An interlayer exciton in a magnetic field

The carriers' planes are d = 0.2 apart, so v = 1/√(r² + 0.04). In excitonic units the relative motion in the continuum plane has H = −½∇² + V, with V = −v + 0.125r² for equal masses and zero pseudomomentum in a field B = 1. Enclose E, the third level with angular momentum m = 1.

Bounds are rounded outwards (lower ones down, upper ones up), and coefficients so as to lower each tangent and raise the parabola. Gaps and percentages come from the printed numbers.

On radial functions, with measure r dr, H = −½(d²/dr² + (1/r)d/dr) + 0.5/r² + V. Near 0, v ≈ 5 − 62.5r², and far out v ≈ 1/r − 0.02/r³. Since V ≥ −1/r, the Coulomb level with two nodes, n = 7/2, gives E ≥ −1²/(2·3.5²) = −2/49. V is convex in 1/r, so it lies above its tangent at r = 2.5, 2.341 − 4.897/r. Hence E ≥ 2.341 − 4.897²/(2·3.5²) ≥ 1.362. V is concave in r², so it lies below the parabola −0.453 + 0.1389r² that touches at r = 3.3. Its frequency is ω = √0.2778, so E ≤ −0.453 + 6ω ≤ 2.71.

Some values, each from the unrounded v:
r | r·v | V | tangent | parabola
0.09 | 0.410 | −4.56 | −52.1 | −0.452
0.3 | 0.832 | −2.76 | −14.0 | −0.440
0.8 | 0.970 | −1.13 | −3.78 | −0.364
2 | 0.995 | 0.00248 | −0.108 | 0.103
3 | 0.998 | 0.792 | 0.709 | 0.797
5 | 0.999 | 2.93 | 1.36 | 3.02
8 | 1.00 | 7.88 | 1.73 | 8.44
20 | 1.00 | 50.0 | 2.10 | 55.1

Temple's E ≥ ⟨H⟩ − variance/(ρ − ⟨H⟩) needs a floor ρ under all but three levels of m = 1. The tangent at r = 2.9, with n = 9/2, gives 3.152 − 7.091²/(2·4.5²) ≥ 1.91, which is below E. Counting nodes in a staircase below V gives ρ = 3.49.

Lehmann's and Ritz's bounds from r (1 + αr)exp(−αr), with a geometric sequence of α chosen afresh in each row. The moments (uncertified) are Ritz's, and the variance is that of the mixture with the highest Temple bound. Gaps are relative to the last ⟨v⟩.
functions | first α | ratio | ⟨r⟩ | ⟨v⟩ | variance | lower | upper | gap/⟨v⟩ | seconds, given the α
3 | 1.4 | 1.2 | 2.73 | 0.791 | 0.54 | 1.4 | 3.0 | 3.1 | 0.02
4 | 1 | 1.2 | 3.09 | 0.641 | 0.89 | 1.6 | 2.8 | 2.4 | 0.02
5 | 1 | 1.3 | 3.06 | 0.550 | 0.43 | 2.14 | 2.63 | 0.96 | 0.02
7 | 1 | 1.2 | 3.10 | 0.508 | 0.11 | 2.438 | 2.529 | 0.18 | 0.03
10 | 1 | 1.2 | 3.02 | 0.513 | 0.024 | 2.488 | 2.506 | 0.035 | 0.04
14 | 0.7 | 1.2 | 3.03 | 0.509 | 0.0034 | 2.5003 | 2.5027 | 0.0047 | 0.05
19 | 0.6 | 1.2 | 3.03 | 0.509 | 3.6e-4 | 2.50209 | 2.50242 | 6.5e-4 | 0.2

So 2.50209 ≤ E ≤ 2.50242. Half of the variance comes from r < 5.2 with three functions, and from r < 5.2 with 19. Relative to ⟨v⟩, the earlier lower bounds fall short of the best upper one by 500% (Coulomb) and 224% (tangent).

Varying B:
B | tangent | parabola | lower | upper
0.35 | 0.3773 | 0.8764 | 0.74232 | 0.74280
0.7 | 0.896 | 1.856 | 1.6764 | 1.6775
1 | 1.362 | 2.71 | 2.50209 | 2.50242
1.4 | 1.991 | 3.857 | 3.6179 | 3.6206
2.8 | 4.205 | 7.919 | 7.600 | 7.612